Strictly correlated electrons in Zn⁻ 1s² (2s,2p)⁸ (3s,3p)⁸ 3d¹⁰ (4s,4p)³

In the continuum and atomic units, Zn⁻ is given a spherical model density ρ by Slater's rules, with ζ rounded to two decimals. Each shell's radial distribution is ∝ r²ⁿ exp(−2ζr): 1s² has n = 1, ζ = 30 − 0.3 = 29.7; (2s,2p)⁸ has n = 2, ζ = (30 − 7·0.35 − 2·0.85)/2 → 12.93; (3s,3p)⁸ has n = 3, ζ = (30 − 7·0.35 − 8·0.85 − 2)/3 → 6.25; 3d¹⁰ has n = 3, ζ = (30 − 9·0.35 − 18)/3 → 2.95; (4s,4p)³ has n = 3.7, ζ = (30 − 2·0.35 − 18·0.85 − 10)/3.7 → 1.08. Pairs at distance d repel with w = 1/d. V is the least mean repulsion of any plan, a joint distribution of the 31 positions with density ρ.

Bounds on V are rounded outwards (lower ones down, upper ones up), and percentages come from the printed numbers unless stated otherwise. Each ⟨1/r⟩_k is rounded up.

Per electron, the shells have
shell | ⟨1/r⟩ | ⟨r⟩ | ⟨r²⟩ | mean 1/d with itself and later shells
1s | 29.7 | 0.0505 | 0.00340 | 18.56, 6.334, 2.083, 0.9833, 0.2919
2sp | 6.46 | 0.193 | 0.0449 | 4.697, 2.051, 0.9826, 0.2919
3sp | 2.08 | 0.560 | 0.358 | 1.613, 0.9463, 0.2919
3d | 0.983 | 1.19 | 1.61 | 0.7615, 0.2905
4sp | 0.292 | 3.89 | 16.9 | 0.2324
The Hartree energy is U = ½∬ρρ/d ≈ 2·18.56 + 16·6.334 + 16·2.083 + 20·0.9833 + 6·0.2919 + 32·4.697 + 64·2.051 + 80·0.9826 + 24·0.2919 + 32·1.613 + 80·0.9463 + 24·0.2919 + 50·0.7615 + 30·0.2905 + 4.5·0.2324 ≈ 742.6. The unrounded terms give 742.554, which is used below.

A first bound uses only ∫r²ρ ≈ 2·0.00340 + 8·0.0449 + 8·0.358 + 10·1.61 + 3·16.9 ≈ 70.0. As Σ_{i<j} d² = 31Σ|r_i|² − |Σr_i|², the mean d² of the 465 pairs is at most (1/15)·70.0 ≈ 4.67, and since w is falling and convex in d², V is at least 465 times w at that d²: V ≥ 215.

A simple plan puts electron k in the k-th concentric shell of unit charge, in a random direction. By Newton's theorem it sees the inner ones as central charges, so V ≤ Σ(k − 1)⟨1/r⟩_k ≤ 1·17.5 + 2·11.3 + 3·8.52 + 4·7.02 + 5·6.01 + 6·5.23 + 7·4.58 + 8·4.01 + 9·3.49 + 10·3.02 + 11·2.62 + 12·2.30 + 13·2.06 + 14·1.86 + 15·1.70 + 16·1.55 + 17·1.42 + 18·1.30 + 19·1.20 + 20·1.10 + 21·1.01 + 22·0.917 + 23·0.839 + 24·0.765 + 25·0.691 + 26·0.613 + 27·0.516 + 28·0.378 + 29·0.269 + 30·0.190 ≤ 684.

Upper bounds. The mean number N(r) within r is 1, 2, … at r = 0.0434, 0.0743, 0.105, 0.131, 0.155, 0.179, 0.205, 0.233, 0.268, 0.309, 0.357, 0.409, 0.461, 0.513, 0.565, 0.619, 0.676, 0.737, 0.804, 0.877, 0.957, 1.04, 1.14, 1.25, 1.37, 1.53, 1.76, 2.21, 3.21, 4.33. Cut ρ into 3100 thin shells of equal weight, deal them into 100 equally likely configurations, optimize each one's angles and rotate it at random. Placing electrons at N(r) = t, 1 + t, 2 + t, … for 0 < t < 1 gives V ≤ 624.73, the zigzag t, 2 − t, 2 + t, 4 − t, 4 + t, … gives 623.41, and annealing the deal gives 623.17 (44 s).

Lower bounds. Suppose w ≥ g = u(r) + u(r′) + Σ_{l≤L} K_l(r, r′) P_l(cos θ) at all radii and mutual angles θ, where each kernel K_l is positive semidefinite. Summed over all pairs and self-pairs, its term is a sum of squared multipole moments, which average at least those of ρ (zero for l > 0). So V ≥ 30∫ρu + ½∬ρρK₀ − ½Σ∫ρK_l(r, r). A semidefinite program finds g in 22 radial splines, and interval arithmetic checks it everywhere, lowering it slightly where needed. Gaps to the best plan are relative to U − V ≈ 119:
L | unknowns | V ≥ | gap | time | g at r = r′ = 0.59
0 | 253 | 489.29 | 113% | 10 s | 0.847
1 | 506 | 598.95 | 20% | 19 s | 1.196 + 0.528 cos θ
2 | 759 | 616.28 | 5.8% | 24 s | 1.304 + 0.688 cos θ + 0.232 P₂
3 | 1012 | 621.77 | 1.2% | 29 s | 1.374 + 0.812 cos θ + 0.378 P₂ + 0.125 P₃
4 | 1265 | 622.44 | 0.61% | 34 s | 1.400 + 0.864 cos θ + 0.447 P₂ + 0.177 P₃ + 0.042 P₄
6 | 1771 | 622.47 | 0.59% | 48 s | 1.405 + 0.876 cos θ + 0.462 P₂ + 0.192 P₃ + 0.052 P₄ + 0.006 P₅
Terms of g under 0.0005 in size are left out.

So 622.47 ≤ V ≤ 623.17, and rounding outwards, −120.09 ≤ V − U ≤ −119.38. What follows is uncertified. In the best plan, multipole fluctuations account for 3% of the unrounded gap (l = 1), 5% (l = 2), 4% (l = 3), 3% (l = 4) and 2% (l = 5). The rest is any other l, w − g on the plan's pairs, and discretization. The point-charge-plus-continuum model of V − U, −1.451∫ρ^(4/3) + 0.005317∫|∇ρ|²/ρ^(4/3) ≈ −124.56 + 5.16 = −119.40, lies inside that bracket.

The bound's derivative approximates the Kantorovich potential v = δV/δρ; a trap −v would balance the repulsion. The last three columns are averages over the best plan, for an electron at r and for the count within r:
r | N(r) | ρ | v − v(6.1) | r² × outward force | distance to nearest neighbour | count's variance
0.019 | 0.21 | 5463 | 95.2 | 0.05 | 0.092 | 0.2
0.032 | 0.61 | 2630 | 93.0 | 0.20 | 0.082 | 0.2
0.13 | 3.97 | 190 | 71.5 | 3.13 | 0.14 | 0.4
0.21 | 7.20 | 65 | 59.1 | 5.76 | 0.19 | 0.3
0.33 | 10.45 | 15 | 46.6 | 8.92 | 0.27 | 0.5
0.5 | 13.75 | 6.2 | 35.8 | 12.39 | 0.40 | 0.8
0.69 | 17.24 | 2.8 | 28.2 | 15.61 | 0.52 | 0.8
0.91 | 20.42 | 1.2 | 22.3 | 18.53 | 0.69 | 0.6
1.2 | 23.57 | 0.51 | 17.0 | 21.31 | 0.87 | 1.1
1.8 | 27.14 | 0.077 | 10.6 | 24.68 | 1.3 | 0.5
5 | 30.43 | 0.0016 | 1.06 | 28.77 | 4.1 | 0.2
6.1 | 30.81 | 0.00045 | 0 | 29.06 | 5.1 | 0.2

How closely the rounded series for g follow w at r = r′ = 0.59 (rounded and not yet lowered, they can slightly exceed it):
θ | w | L = 1 | L = 2 | L = 4 | L = 6
15° | 6.493 | 1.706 | 2.177 | 2.808 | 2.860
30° | 3.274 | 1.653 | 2.045 | 2.486 | 2.515
45° | 2.215 | 1.569 | 1.848 | 2.074 | 2.083
60° | 1.695 | 1.460 | 1.619 | 1.687 | 1.687
75° | 1.392 | 1.333 | 1.389 | 1.390 | 1.390
90° | 1.198 | 1.196 | 1.188 | 1.192 | 1.194
105° | 1.068 | 1.059 | 1.033 | 1.065 | 1.065
120° | 0.979 | 0.932 | 0.931 | 0.977 | 0.978
150° | 0.877 | 0.739 | 0.853 | 0.875 | 0.875
180° | 0.847 | 0.668 | 0.848 | 0.848 | 0.845

Each program's dual is a relaxed pair distribution. In any plan 31 + 2⟨Σ_{i<j} P_l(cos θ)⟩ is a mean square, but these distributions need to keep it nonnegative only for l ≤ L:
l | L = 1 | L = 2 | L = 4 | L = 6 | plan
1 | 0.4 | 0.1 | 0.3 | 0.3 | 0.5
2 | −415 | 2.5 | 1.5 | 1.7 | 2.0
3 | 72 | −392 | 2.1 | 2.2 | 2.3
4 | 351 | 308 | 13 | 11 | 9
5 | −18 | −2.2 | −52 | 32 | 17
6 | −214 | 280 | 168 | 170 | 96